A two-dimensional exciton moving across a magnetic field

An electron and a hole with mass ratio m_h/m_e = 7 have pseudomomentum K = 8 across a field B = 4, which puts their guiding centres K/B = 2 apart. In units with reduced mass and Coulomb coupling 1, their relative motion has H = ½(p + A)² + 0.875(x − 2)² + 0.875y² − 1/r, with A = (−1.5y, 1.5x). Enclose E, the lowest level, in the 2D continuum.

Bounds, including intermediate ones, are rounded outwards (lower ones down, upper ones up). Gaps and percentages come from the printed numbers.

Expanded, H = H₀ − 1/r with H₀ = ½p² + 2r² − 3.5x + 1.5L_z + 3.5. Its normal modes have Ω⁴ − 12.5Ω² + 3.0625 = 0, or Ω = 0.5 and 3.5. So its spectrum starts at E₀ = 2.

By the diamagnetic inequality, 0.445(p + A)² − 1/r ≥ −2/0.89. The rest of H is at least 0.4687, so E ≥ −1.7785. Giving 0.13p² to the attraction puts its level n = 1/2 at −2/0.26. Then H₀ − 0.13p² has Ω⁴ − 10.42Ω² + 0.5041 = 0, or Ω = 0.22047 and 3.2205; and a classical minimum of −819/284, so it's at least −1.1634. Together, E ≥ −8.8558. From above, the trial function e^(−λr) with n, m = 1/2, 0 has ⟨H⟩ = 0.5λ² − 2λ + 3.5 + 3/λ², and λ = 2.4 gives E ≤ 2.1009.

To prove E ≥ ε, show that H − ε has no negative eigenvalue. For a share t of the kinetic energy, write H − ε = [t(p² + λ²)/2 − 1/r] + W. The bracket is diagonal in the Sturmians, which are Coulomb functions with the common exponent λ and ⟨1/r⟩ = 1. Its entries are tλn − 1, with n = radial nodes + |m| + ½, so only the first few are negative. If W ≥ 0, then W ≥ WP(PWP)⁻¹PW for any projector P (Aronszajn), and with P on a few Sturmians that leaves a finite matrix. For one function φ, with w = ⟨s, Wφ⟩ on each Sturmian s, the determinant changes sign, so that one negative eigenvalue is lifted, if ⟨φ, Wφ⟩ + Σw²/(tλn − 1) < 0. Sturmians left out of a table have w = 0.

Take t = 0.21, λ = 3.5 and ε = −1.4. Then H₀ − 0.105p² has Ω⁴ − 10.82Ω² + 0.8281 = 0, or Ω = 0.277639 and 3.27764; and a classical minimum of −189/104, so it's at least −0.039669. That is at least ε + tλ²/2 = −0.11375, so W ≥ 0. For the single Sturmian φ with n, m = 1/2, 0, which L_z annihilates,
  Wφ = [1.3825/r − 1.225 + 2r² − 3.5x]φ.
The table has each operator's element between s and φ at λ = 1. By scaling, w is their sum with the weights −1.225/3.5 = −0.35, 2/3.5³ ≈ 0.046647 and −3.5/3.5² ≈ −0.28571, plus 1.3825 for s = φ.
s (n, m) | overlap | r² | x | w | tλn − 1 | w²/(tλn − 1)
1/2, 0 | 1/2 | 3/4 | 0 | 1.242 | −0.6325 | −2.439
3/2, 0 | −1/2 | −9/4 | 0 | 0.07004 | 0.1025 | 0.04786
3/2, 1 | 0 | 0 | 3√2/8 | −0.1515 | 0.1025 | 0.2239
3/2, −1 | 0 | 0 | 3√2/8 | −0.1515 | 0.1025 | 0.2239
5/2, 0 | 0 | 9/4 | 0 | 0.1050 | 0.8375 | 0.01316
5/2, 1 | 0 | 0 | −√6/8 | 0.08748 | 0.8375 | 0.0091
5/2, −1 | 0 | 0 | −√6/8 | 0.08748 | 0.8375 | 0.0091
7/2, 0 | 0 | −3/4 | 0 | −0.03499 | 1.5725 | 7.8e-4
The last column and ⟨φ, Wφ⟩ = 1.242 add up to −0.67 < 0. That lifts the bracket's only negative entry, so E ≥ −1.4.

Now P takes all Sturmians with n ≤ N. The upper bound is Rayleigh–Ritz's in the same shells, with its own λ, and both are checked in interval arithmetic.
N | functions | λ | t | lower | upper | gap/binding | seconds, given λ
1/2 | 1 | 3.5 | 0.21 | −1.4 | 2.11 | 5.8 | 0.02
3/2 | 4 | 3.5 | 0.13 | 0.0 | 1.71 | 2.8 | 0.02
5/2 | 9 | 3.5 | 0.095 | 0.76 | 1.61 | 1.4 | 0.01
9/2 | 25 | 4 | 0.059 | 1.14 | 1.53 | 0.64 | 0.02
13/2 | 49 | 5 | 0.038 | 1.28 | 1.473 | 0.32 | 0.02
19/2 | 100 | 5 | 0.034 | 1.366 | 1.422 | 0.092 | 0.04
27/2 | 196 | 6 | 0.0256 | 1.3891 | 1.3943 | 0.0085 | 0.2
39/2 | 400 | 6 | 0.02559 | 1.391246 | 1.391281 | 5.7e-5 | 2
51/2 | 676 | 8 | 0.01615 | 1.39126623 | 1.39126687 | 1.1e-6 | 9
The binding energy obeys 0.60873313 ≤ E₀ − E ≤ 0.60873377, and relative gaps use its lower end. The earlier lower bounds fall short of the best upper one by 521% (diamagnetic inequality), 1680% (shared kinetic energy) and 459% (one-function projection).

Perturbation theory from −2 adds 4.25 at first order, and −159/256 (|m| = 0) and −1029/1024 (|m| = 1) at second order. Its total, 0.624, is below the best lower bound by 126% of the binding energy.

Keeping only the lowest angular momenta, at N = 27/2 and the same λ, with t searched afresh:
max abs(m) | its weight in ψ at N = 51/2 (uncertified) | lower | upper
0 | 0.2473 | −1.1 | 2.05
1 | 0.1246 | 0.3 | 1.67
2 | 0.1145 | 0.78 | 1.58
3 | 0.1184 | 1.09 | 1.54
4 | 0.1128 | 1.23 | 1.51

The best Ritz function's moments (uncertified), with the first trial's in brackets, are ⟨1/r⟩ ≈ 1.45 (4.80), ⟨x²⟩ ≈ 2.31 (0.130), ⟨y²⟩ ≈ 0.177 (0.130), ⟨x⟩ ≈ 1.31 (0) and ⟨L_z⟩ ≈ −2.98 (0).

Varying K/B, which leaves E₀ the same:
K/B | binding at least | at most
0.2 | 3.42809 | 3.42840
1.2 | 2.34283 | 2.34284
2 | 0.60873 | 0.60874

The lowest level of H + gx is concave in g, and its slope is the mean ⟨x⟩. So the chords between lower bounds at ±g and E ≤ 1.39126687 enclose that mean.
g | lower at g | lower at −g | mean ≥ | ≤
1 | 1.82698628 | −0.69257429 | 0.4 | 2.1
0.1 | 1.49974488 | 1.24131017 | 1.08 | 1.50
0.01 | 1.40412910 | 1.37796494 | 1.286 | 1.331
The exciton's velocity is dE/dK = 0.4375·(2 − ⟨x⟩), so 0.292 ≤ dE/dK ≤ 0.313, against 0.875 without the field.